²³Na in the d5/2–s1/2–d3/2 shell model with a surface delta force

²³Na is modelled as three protons and four neutrons outside an inert ¹⁶O core, in the finite basis of the orbits 0d5/2, 1s1/2 and 0d3/2 at ε = 0, 0.9 and 5.1 MeV. They interact only through the surface delta force −4πA δ(Ω₁₂), with all radial integrals set to 1 and A = 1 MeV for pairs of isospin 0 and 0.7 MeV for isospin 1. Bound the ground-state energy E, the lowest of 13,029 levels.

After allowing for any numerical error, bounds are rounded outwards (lower ones down, upper ones up). Gaps come from the printed numbers, and each set of other percentages is rounded to sum to 100%, counting any unlisted rest.

Diagonal elements of the interaction V, in MeV:
d5/2–d5/2, J = 0…5: −2.10, −1.63, −0.48, −0.91, −0.20, −1.43
d5/2–s1/2, J = 2, 3: −0.80, −2.00 (T = 0) and −0.84, 0 (T = 1)
d5/2–d3/2, J = 1…4: −3.60, −1.43, −0.74, −1.43 (T = 0) and 0, −0.24, 0, −0.80 (T = 1)
s1/2–s1/2, J = 0, 1: −0.70, −1.00
s1/2–d3/2, J = 1, 2: −2.00, −1.20 (T = 0) and 0, −0.56 (T = 1)
d3/2–d3/2, J = 0…3: −1.40, −1.20, −0.28, −1.20
Between J = 0 pairs in d5/2, s1/2, d3/2, V ≈ [−2.10, −1.21, −1.71; −1.21, −0.70, −0.99; −1.71, −0.99, −1.40].

Average over all determinants of protons (d5/2)³, neutrons (d5/2)⁴. Pair counts times means of the unrounded V, isospin 0 then 1, are 7·(−1.2857) + 14·(−0.4200) for d5/2–d5/2. With Σε = 0, this centroid gives E ≤ −14.87.

H is the sum over 21 pairs of V + (ε₁ + ε₂)/6, whose lowest eigenvalues, with their (J, T), are at least −5.419 (1, 0), −3.708 (0, 1), −3.223 (3, 0) and −2.726 (2, 0). So E ≥ 21·(−5.419) ≥ −113.80. By Sasaki's bound one pair state holds at most (7 − 1)/2 = 3 pairs, so filling the multiplets gives E ≥ 9·(−5.419) + 9·(−3.708) + 3·(−3.223) ≥ −91.82.

Minimizing ⟨H⟩ over two-body density matrices that obey necessary conditions gives a lower bound. Coupled to good angular momentum, the matrix has 63 entries, with ⟨T²⟩ ≥ 3/4. D, Q and G require ⟨O†O⟩ ≥ 0 for O = aa, a†a† and a†a, and T1 and T2 require ⟨O†O + OO†⟩ ≥ 0 for a†a†a† and a†a†a, in blocks labelled by the rank and isospin of O. Where a row's optimum clearly violates a block not yet imposed, one is named.
conditions | blocks, largest size | E ≥ | gap | violated eigenvalue | time
D | 10, 5 | −90.69 | 554% | G(1, 0): −1.5 | 30 ms
DQ | 20, 5 | −90.69 | 554% | G(1, 0): −1.5 | 50 ms
DG | 22, 8 | −34.35 | 68% | T2(5/2, 1/2): −0.16 | 70 ms
DQG | 32, 8 | −34.35 | 68% | T2(5/2, 1/2): −0.16 | 90 ms
+T1 | 45, 22 | −34.26 | 67% | T2(5/2, 1/2): −0.12 | 0.2 s
+T2 | 60, 66 | −30.55 | 35% | – | 1 s
From above, Hartree–Fock (0.2 s) gives −23.12 and diagonalization (13,029 states, 0.9 s) gives −26.47. So −30.55 ≤ E ≤ −26.47 MeV, with the lower bound from the +T2 row, whose own certificate isn't printed. Gaps to that upper bound are shares of 11.60 MeV, the trial state's gain below the centroid.

In the trial state, the DQG certificate's squares make up its gap of 7.88 MeV (G 92%, D 8%). Of its 12 G blocks, these matter most. Listed, from unrounded values, are the lowest eigenvalue at the DQ optimum, the MeV lost if the block is dropped, its squares' value in the trial state, and the main transitions in its leading square.
block | eigenvalue | loss | value | transitions
(1, 0) | −1.54 | 7.0 | 0.64 | 43% d3/2→d3/2, 32% d3/2→d5/2, 14% d5/2→d5/2
(2, 1) | −0.27 | 2.9 | 1.32 | 31% d3/2→s1/2, 22% s1/2→d5/2, 21% d3/2→d5/2
(1, 1) | −0.31 | 1.9 | 1.48 | 47% d3/2→d5/2, 21% d5/2→d5/2, 14% d5/2→d3/2
(3, 0) | −1.48 | 1.5 | 1.43 | 44% d3/2→d5/2, 21% d5/2→s1/2, 16% d3/2→d3/2
(3, 1) | −0.35 | 0.74 | 1.55 | 29% d5/2→s1/2, 26% s1/2→d5/2, 23% d5/2→d5/2
(2, 0) | −1.52 | 0.72 | 0.69 | 60% d3/2→s1/2, 17% d3/2→d5/2, 13% s1/2→d3/2
(0, 1) | 0.02 | 0.056 | 0.13 | 62% d3/2→d3/2, 38% d5/2→d5/2

The orbits' occupations (uncertified), and the number of pairs in the fullest J = 0 isotriplet, with I the total spin:
optimum | d5/2 | s1/2 | d3/2 | pairs | ⟨I²⟩
DQ | 4.13 | 1.26 | 1.61 | 13.50 | −200.7
DQG | 4.37 | 1.53 | 1.10 | 1.55 | 0.2
+T1 | 4.40 | 1.45 | 1.15 | 1.59 | 0.1
+T2 | 4.69 | 1.58 | 0.73 | 1.61 | 0.7
Hartree–Fock | 5.42 | 1.25 | 0.33 | 1.03 | 19.6
diagonalization | 5.09 | 1.34 | 0.57 | 1.40 | 3.8

Neighbouring nuclei, with the same H, have these two lower bounds and upper bound:
nucleus | DQG | +T2, proton number fixed exactly | E ≤
²¹Na | −22.33 | −19.09 | −17.13
²²Na | −29.04 | −25.61 | −21.52
²³Na | −34.35 | −29.48 | −26.47
²⁴Na | −39.34 | −32.85 | −28.76
²⁵Na | −43.99 | −35.67 | −32.56
For ²³Na itself, fixing the proton number sharpens the result to E ≥ −29.48 MeV. Removing a neutron from ²³Na changes E by 0.86 to 7.96 MeV. E(²²Na) + E(²⁴Na) − 2E(²³Na) is between −5.52 and 8.68, which leaves its sign open.